Branching on symmetry in a 2-RDM bound: 8 electrons in 6 orbitals of 1,2,4-triazole with its N4–H8 bond stretched to 1.40 Å

1,2,4-triazole (C₂H₃N₃, SMILES c1nc[nH]n1, with its heavy atoms numbered from the left), with its N4–H8 bond stretched from 1.01 to 1.40 Å. Bond lengths in Å: C1–N2, C3–N4 1.35; N4–N5 1.34; C1–N5 1.31. We keep 8 electrons in 6 delocalized RHF/6-31G* orbitals, named by their main parts, and freeze the other 28. Filled in the mean field: 1 = σ(N4–N5), 2 = π(C3–N4) + π(C1–N5), 3 = sp(N5), 4 = π(C3–N4) − π(C1–N5). Empty: 5 = π*(N2–C1–N5), 6 = σ*(N4–N5).

H = Σ h_pq E_pq + ½ Σ (pq|rs)(E_pq E_rs − δ_qr E_ps), where E_pq = a_p†a_q + b_p†b_q, and a and b annihilate up and down electrons. Our bounds are for this finite model, defined by these rounded integrals, with h_pq = h_qp, (pq|rs) = (qp|rs) = (rs|pq) and all others zero. Repulsion integrals under 12 were replaced by their mean field. All energies are in millihartree.
h11 = −4662, h22 = −3596, h33 = −3810, h44 = −2970, h55 = −2662, h66 = −3541, h13 = 81, h16 = 221, h24 = 153, h25 = −324, h36 = 89, h45 = 481
(11|11) = 787, (11|22) = 543, (11|33) = 539, (11|44) = 399, (11|55) = 400, (11|66) = 726, (22|22) = 503, (22|33) = 418, (22|44) = 386, (22|55) = 357, (22|66) = 539, (33|33) = 701, (33|44) = 380, (33|55) = 421, (33|66) = 560, (44|44) = 383, (44|55) = 395, (44|66) = 414, (55|55) = 479, (55|66) = 415, (66|66) = 736
(12|12) = 55, (13|13) = 67, (15|15) = 18, (16|16) = 167, (23|23) = 19, (24|24) = 94, (25|25) = 55, (26|26) = 26, (34|34) = 18, (35|35) = 27, (36|36) = 63, (45|45) = 95, (46|46) = 14, (56|56) = 17
(11|13) = −47, (11|16) = −25, (11|25) = 56, (11|36) = −59, (11|45) = −106, (22|13) = −38, (22|16) = 26, (22|24) = 34, (22|25) = 14, (22|36) = −38, (22|45) = −79, (33|13) = 67, (33|16) = −101, (33|24) = −90, (33|25) = 102, (33|36) = 48, (33|45) = −99, (44|13) = −13, (44|16) = −16, (44|24) = −22, (44|25) = 15, (55|16) = −62, (55|24) = −74, (55|25) = 32, (55|36) = 22, (55|45) = 23, (66|13) = −42, (66|16) = −28, (66|25) = 57, (66|36) = −30, (66|45) = −110
(12|15) = 18, (12|34) = −16, (12|35) = 19, (12|46) = 23, (12|56) = −24, (13|16) = −57, (13|24) = −36, (13|25) = 29, (13|36) = 14, (14|15) = −13, (14|26) = 15, (15|26) = −14, (15|35) = 15, (15|56) = −13, (16|24) = 85, (16|25) = −65, (16|36) = −48, (16|45) = 17, (23|34) = −14, (23|35) = 18, (24|25) = −53, (24|36) = −42, (25|36) = 21, (25|45) = −41, (34|35) = −21, (46|56) = −14

We want a narrow window on the energy E of the lowest singlet. Does symmetry help more than further positivity conditions? The variational 2-RDM (two-electron reduced density matrix) lower bound, or bootstrap, is a semidefinite program. Its unknowns are the one- and two-body moments (expectation values), and it minimizes ⟨H⟩ under conditions that the true state meets. The moments that it finds, the minimizer, need not be those of any state. They can be taken real, and averaged over spin rotations and the changes of orbitals' signs that leave H unchanged. We start with the sum rules ⟨N⟩ = 8, ⟨E_pq N⟩ = 8⟨E_pq⟩ and ⟨S²⟩ = 0, and with ⟨O†O⟩ ≥ 0 for every O that removes two electrons (the P condition), adds two (Q) or moves one (G). Our plan from the start is to branch on a symmetry. In the first step we compare that with some cheap conditions, and then we set a target for the gap. At each later step we try further conditions, going on to larger ones, up to a limit, if none gains much. We shortlist them by their results, and from that list keep the cheapest that meets the target, or else the cheapest that gains at least two thirds as much as the best.

For orbital 1, say, α1 = a1†a1, β1 = b1†b1, α1′ = 1 − α1, n1 = E11, m1 = 2 − n1, S1 is its spin, and z1, s1 and d1 project on zero, single and double occupation. A configuration lists the number of electrons in each orbital. The upper bound comes from a trial state, here the lowest singlet eigenvector, at −17591.044. Its main configurations, with their weights rounded down, are 222200 96.6%, 222020 1.4%, 212120 0.43%, 022202 0.42%, 112211 0.30%, 202220 0.13%. Numbers are computed in floating point unless they are called proved. Proved bounds are rounded outwards. Unproved energies and gains can be off by 1 in their last digit, as we round them so that they add up. Working uses the printed numbers, an expectation value given without working uses the unrounded moments, and a 0 may be a small number rounded.

Step 1. P, Q and G give −17592.480, which leaves a gap of 1.436. We show a few of the moments, rounded, in units of 10⁻⁴. We mostly pick ones that differ a lot from the trial state's, or that a test below depends on.
moment | meaning | trial state | minimizer
d6 | σ*(N4–N5) doubly occupied | 72 | 81
m1n5 | holes in σ(N4–N5) times electrons in π*(N2–C1–N5) | 44 | 71
m4n6 | holes in orbital 4 times electrons in σ*(N4–N5) | 9 | 30
n5n6 | electrons in π*(N2–C1–N5) times electrons in σ*(N4–N5) | 49 | 108
S2·S6 | spin correlation of orbital 2 and σ*(N4–N5) | 7 | 11
E61² | a pair from σ(N4–N5) to σ*(N4–N5) | −1318 | −1369
E63² | a pair from sp(N5) to σ*(N4–N5) | −705 | −822
Against the trial state, the minimizer changes the terms of H that move no electrons by +2.30. Among the others, it saves most on moving a pair from σ(N4–N5) to σ*(N4–N5) (−0.86), then a pair from sp(N5) to σ*(N4–N5) (−0.74), then two electrons from σ(N4–N5) and orbital 2 to π*(N2–C1–N5) and σ*(N4–N5) (−0.55).
With K = n5 + n6 electrons excited, ⟨K(K − 1)⟩/⟨K⟩ would be 1 for double excitations alone. It is 1.02 in the trial state and 1.19 in the minimizer, whose excitations come in larger bunches.

To find the numbered tests, we scan thousands of simple inequalities at the minimizer, and pick a few that it breaks, favouring short ones with a large estimated gain. For contrast, we sometimes add one that it meets.

(1) The spin of orbital 2 can couple to σ*(N4–N5) only while that holds one electron, and S2·S6 is −¾ in a singlet and ¼ in a triplet. So S2·S6 ≤ ¼ s6.
⟨¼ s6 − S2·S6⟩ = ¼(33) − 11 = −2.75, which is impossible. The trial state gives 3.4. Mixing in 2.75/6.15 ≈ 45% of the trial state would repair it, so alone it can close at most that much of the gap.

Erdahl's T1 condition is ⟨O†O + OO†⟩ ≥ 0 for any sum O of products of three annihilators. The three-body terms cancel. Braces limit O to some orbitals. Three sets in braces give the orbitals for each of O's three factors. We can ask that a few orbitals have a positive reduced density matrix, with only the electron numbers and spins that the other orbitals can complete. Its higher moments are new unknowns, shared with any other condition on those orbitals.
A condition's cost is its number of Lagrange multipliers: one for an equation or inequality, and r(r + 1)/2 for each spin block with r rows, which makes 2034 for P, Q and G. Its least eigenvalue is that of its matrix at the current minimizer, in the moments' units, with a row for each distinct product of operators. Its gain is the rise in the bound when we add it and solve again. A density matrix has a row for each allowed state. Higher moments are chosen to make the least eigenvalue as large as possible, even where kept conditions share them.
To search for good orbitals for a type of condition, we estimate the gains of many choices, solve with up to three of the most promising, and list the best. Other candidates may just take the orbitals of a numbered test. In all we solve with 9 conditions, and list 4.
condition | cost | least eigenvalue | gain
(1) alone | 1 | – | 0.018
density matrix of {1,3,6} | 91 | −0.42 | 0.107
T1 on {1,2,3,6} | 220 | −3.6 | 0.050
T1 on {6}{1,2,3,4,5}{1,2,4,5,6} | 490 | −5.8 | 0.100

Now consider symmetry. Every term of H changes the number of electrons in {1,3,6} by an even amount, so an eigenstate can be taken to have a definite parity there, which is that of the number of singly occupied orbitals.
{1,3,6} is even in the trial state, which requires four inequalities. The minimizer does worst on −s1 + s3 + s6 ≥ 0, with ⟨−s1 + s3 + s6⟩ = −46 + 19 + 33 = 6, which passes this test.

We can add the density matrix of such a set with both parities, or branch: solve once with only its even states and once with only its odd ones, and take the lower of the two bounds.
orbitals | both parities | even | odd | gain
{1,3,6} | −17592.373 | −17592.247 | −17166.407 | 0.233
As planned, we branch on {1,3,6}, which gains more than the best of the conditions above, though we put a low cap on their cost. The density matrix with both parities already gives 0.107 of that gain. Adding all of T1 instead would gain 0.447 at a cost of 2695. The odd branch is already above the trial state, so only the even one needs more work, and its gap is 1.203. We set a target of 0.2. From now on, a density matrix keeps only the states that can occur in that branch.

Step 2. The unit is now 10⁻⁵.
moment | meaning | trial state | minimizer
z2 | orbital 2 empty | 162 | 231
z4 | orbital 4 empty | 1510 | 1545
m3n5 | holes in sp(N5) times electrons in π*(N2–C1–N5) | 242 | 473
n5n6 | electrons in π*(N2–C1–N5) times electrons in σ*(N4–N5) | 491 | 1046
E61² | a pair from σ(N4–N5) to σ*(N4–N5) | −13175 | −13693
⟨K(K − 1)⟩/⟨K⟩ is 1.18, against 1.02 in the trial state.

T2 is like T1, but for products of a creator followed by two annihilators.
(2) This tests the spins and occupations of orbitals 2, 4 and 5 with the T2 operators u = b2†a2a5, v = b4†a4a5 and w = b6†a5a6, writing (u,v) for ⟨u†v + vu†⟩.
(u,u) = ⟨α2β2′α5 + α2′β2α5′⟩ = ⟨½ m2 − z2 + ⅔ S2·S5⟩ = ½(1258) − 231 + ⅔(−263) ≈ 223
(v,v) = ⟨α4β4′α5 + α4′β4α5′⟩ = ⟨½ m4 − z4 + ⅔ S4·S5⟩ = ½(3631) − 1545 + ⅔(−83) ≈ 215
(w,w) = ⟨α5α6β6′ + α5′α6′β6⟩ = ⟨½ n6 − d6 + ⅔ S5·S6⟩ = ½(1939) − 791 + ⅔(−142) ≈ 84
(u,v) = ⟨−a2†b4†b2a4⟩ = ⟨⅔ S2·S4⟩ = ⅔(−342) = −228
(u,w) = ⟨a2†b6†b2a6⟩ = ⟨−⅔ S2·S6⟩ = −⅔(119) ≈ −79
(v,w) = ⟨a4†b6†b4a6⟩ = ⟨−⅔ S4·S6⟩ = −⅔(14) ≈ −9.3
For O = 3u + 3v + w, (O,O) = 9(223) + 9(215) + 84 + 18(−228) + 6(−79) + 6(−9.3) ≈ −608, which is impossible. The trial state gives 43.

(3) An odd number of electrons in π*(N2–C1–N5) leaves a net spin. With Y = n5 − 1 and T = 2 S2 + 2 S4 + S5, Y + 2Tz is odd, so its square is at least 1, and averaging over rotations gives 3Y² + 4T² ≥ 3.
⟨Y²⟩ = ⟨1 − n5 + 2 d5⟩ = 100000 − 4955 + 2(2215) = 99475
⟨T²⟩ = ⟨3 s2 + 3 s4 + ¾ s5 + 8 S2·S4 + 4 S2·S5 + 4 S4·S5⟩ = 3(796) + 3(540) + ¾(524) + 8(−342) + 4(−263) + 4(−83) = 281
⟨3Y² + 4T² − 3⟩ = 3(99475) + 4(281) − 300000 = −451, which is impossible. The trial state gives 472.

T2′ extends T2 by letting each of its two squares add its own single annihilators, on any of the same orbitals, to O. Doublet or quartet limits O to that spin.
We solve with 29 conditions, and list 12. From a long list like this one we also drop some at random, but never the best of all.
condition | cost | least eigenvalue | gain
(2) alone | 1 | – | 0.073
(2) with any coefficients | 6 | −41 | 0.074
density matrix of {2,4,5} | 49 | −15 | 0.059
density matrix of {1,2,6} | 80 | −6.2 | 0.132
density matrix of {1,3,5,6} | 159 | −16 | 0.450
doublet T2 on {2,4,5}†{6}{2,4,5} | 171 | −73 | 0.106
T1 on {1,2,3,6} | 220 | −14 | 0.014
quartet T2 on {1,2,4,5} | 300 | −33 | 0.152
T2 on {1,5,6}†{1,3}{5,6} | 378 | −70 | 0.117
T1 on {6}{1,2,3,4,5}{1,2,4,5,6} | 490 | −22 | 0.007
T2′ on {2,4,5} | 606 | −22 | 0.057
quartet T2 on {1,3,5,6}†{1,3,6}{2,3,4,5,6} | 1176 | −82 | 0.456
We keep the density matrix of {1,3,5,6}, and the gap falls to 0.753.

Step 3. The unit is now 10⁻⁴.
moment | meaning | trial state | minimizer
d6 | σ*(N4–N5) doubly occupied | 72 | 78
m4n6 | holes in orbital 4 times electrons in σ*(N4–N5) | 9 | 25
n5n6 | electrons in π*(N2–C1–N5) times electrons in σ*(N4–N5) | 49 | 73
E61² | a pair from σ(N4–N5) to σ*(N4–N5) | −1318 | −1354
E21E65 | electrons from σ(N4–N5) to orbital 2 and from π*(N2–C1–N5) to σ*(N4–N5) | 99 | 110

(4) W = 3 S1·S6 − 5 S2·S6 vanishes unless σ*(N4–N5) has an unpaired electron. If only orbital 1 has one too, W ≥ −9/4, and if only 2 has, W ≥ −5/4. If both have, W is −½ in the quartet and −3 or 4 in the doublets. So W ≥ −3 s6.
⟨3 s6 + 3 S1·S6 − 5 S2·S6⟩ = 3(36) + 3(−21) − 5(7) = 10, so it holds. The trial state gives 21.9.

(5) This tests the amplitude for moving an electron from σ(N4–N5) to sp(N5) with the T2 operators u = b6†a1a6, v = b6†a3a6 and w = b5†a2a6.
(u,u) = ⟨α1α6β6′ + α1′α6′β6⟩ = ⟨½ n6 − d6 + ⅔ S1·S6⟩ = ½(192) − 78 + ⅔(−21) = 4
(v,v) = ⟨α3α6β6′ + α3′α6′β6⟩ = ⟨½ n6 − d6 + ⅔ S3·S6⟩ = ½(192) − 78 + ⅔(−5) ≈ 14.7
(w,w) = ⟨α2β5′α6 + α2′β5α6′⟩ = ⟨½ n6 + ¼ m2n5 − ¼ m2n6 − ¼ n5n6 + ⅓ S2·S5 + ⅓ S2·S6 + ⅓ S5·S6⟩ = ½(192) + ¼(205) − ¼(57) − ¼(73) + ⅓(−23) + ⅓(7) + ⅓(−5) ≈ 108
(u,v) = ⟨a3†a1α6 − a3†a1β6⟩ = ⟨−⅙ E31n6 − ⅓ E61E36⟩ = −⅙(121) − ⅓(−80) = 6.5
(u,w) = ⟨−a2†b6†b5a1⟩ = ⟨−⅓ E21E65 − ⅙ E61E25⟩ = −⅓(110) − ⅙(−139) = −13.5
(v,w) = ⟨−a2†b6†b5a3⟩ = ⟨−⅓ E23E65 − ⅙ E63E25⟩ = −⅓(−44) − ⅙(62) ≈ 4.3
For O = 7u − 3v + w, (O,O) = 49(4) + 9(14.7) + 108 − 42(6.5) + 14(−13.5) − 6(4.3) = −51.5, which is impossible. The trial state gives 69. So alone it can close at most 51.5/120.5 ≈ 43% of the gap.

A triangle inequality says that the probabilities of an occupation pattern on three spin orbitals and of its opposite have a nonnegative sum.
We solve with 17 conditions, and list 10.
condition | cost | least eigenvalue | gain
(5) alone | 1 | – | 0.018
(5) with any coefficients | 6 | −0.84 | 0.018
density matrix of {1,2,6} | 80 | −0.05 | 0.025
density matrix of {2,4,5,6} | 159 | −1.2 | 0.342
quartet T1 | 210 | 1.2 | 0.000
quartet T2 on {1,2,4,5} | 300 | −1.7 | 0.062
all triangle inequalities | 440 | 3.4 | 0.000
doublet T2 on {2,4,5}†{1,6}{2,4,5} | 666 | −8.5 | 0.133
T1 on {1,2,3,5,6} | 875 | −1.9 | 0.051
quartet T2 on {1,3,5,6}†{1,3,6}{2,3,4,5,6} | 1176 | −3.1 | 0.133
We keep the density matrix of {2,4,5,6}, and the gap falls to 0.411.

Step 4.
moment | meaning | trial state | minimizer
m2 | holes in orbital 2 | 115 | 120
n5 | electrons in π*(N2–C1–N5) | 476 | 484
n6 | electrons in σ*(N4–N5) | 184 | 190
E52² | a pair from orbital 2 to π*(N2–C1–N5) | −742 | −785
E61² | a pair from σ(N4–N5) to σ*(N4–N5) | −1318 | −1340
Against the trial state, the minimizer changes the terms of H that move no electrons by +1.06. Among the others, it saves most on moving a pair from σ(N4–N5) to σ*(N4–N5) (−0.37), then a pair from orbital 2 to π*(N2–C1–N5) (−0.23), then two electrons from σ(N4–N5) and orbital 2 to π*(N2–C1–N5) and σ*(N4–N5) (−0.22).

We solve with 16 conditions, and list 8.
condition | cost | least eigenvalue | gain
quartet T1 | 210 | 0.49 | 0.000
quartet T2 on {1,2,3,6} | 300 | −0.24 | 0.002
density matrices of {1,2,3}, {1,2,4}, {1,2,5} and {1,2,6} | 320 | 0.01 | 0.002
doublet T2 on {2,4,5}†{1,6}{2,4,5} | 666 | −2.6 | 0.060
T2 on {2,4,5}†{1,6}{2,4,5} | 837 | −2.6 | 0.071
T1 on {1,2,4,5,6} | 875 | −0.57 | 0.002
T2′ on {2,4,5}†{1,3,6}{2,4,5} | 2589 | −5.2 | 0.138
all of T1 | 2695 | −4.4 | 0.092
We keep T2′ on {2,4,5}†{1,3,6}{2,4,5}, and the gap falls to 0.273.

Step 5.
moment | meaning | trial state | minimizer
m2 | holes in orbital 2 | 115 | 118
n5 | electrons in π*(N2–C1–N5) | 476 | 480
n6 | electrons in σ*(N4–N5) | 184 | 189
E61² | a pair from σ(N4–N5) to σ*(N4–N5) | −1318 | −1328
E61E52 | electrons from σ(N4–N5) to σ*(N4–N5) and from orbital 2 to π*(N2–C1–N5) | 1040 | 1065

We solve with 10 conditions, and list 7.
condition | cost | least eigenvalue | gain
quartet T1 | 210 | 0.32 | 0.000
density matrix of {1,2,3,5} | 364 | −0.03 | 0.016
all triangle inequalities | 440 | 1.9 | 0.000
quartet T2 on {1,3,4,5,6} | 1275 | −0.64 | 0.010
all of T1 | 2695 | −1.6 | 0.009
quartet T2 | 4095 | −1.2 | 0.068
T2′ on {1,2,3,4,5,6}†{1,2,3,4}{1,3,5,6} | 19371 | −1.8 | 0.136
The last addition has cut the gain of all of T1 from 0.092 to 0.009. We keep T2′ on {1,2,3,4,5,6}†{1,2,3,4}{1,3,5,6}, and the gap falls to 0.137.

That meets the target. Without branching, the same additions and the density matrix of {1,3,6} with both parities would leave 0.176. For comparison, the even branch would leave 0.870 with all of T1 at a cost of 2695, or 0.031 with all of T2′ at a cost of 30201.

For the conditions that we kept, the Lagrange multipliers write H as a constant plus terms with nonnegative expectation values (a sum-of-squares certificate, too long to print). Rounding them and the trial state, checking in exact arithmetic and rounding the result outwards proves that the odd branch is at least −17166.407, and that −17591.182 ≤ E ≤ −17591.044.
Evaluating the certificate in the trial state shows where the remaining gap is, rounded so as to add up: 0.003 in P, 0.013 in Q, 0.052 in G, 0.003 in the density matrix of {1,3,5,6}, 0.006 in the density matrix of {2,4,5,6} and 0.060 in T2′ on {1,2,3,4,5,6}†{1,2,3,4}{1,3,5,6}. The other conditions have under 0.001 each.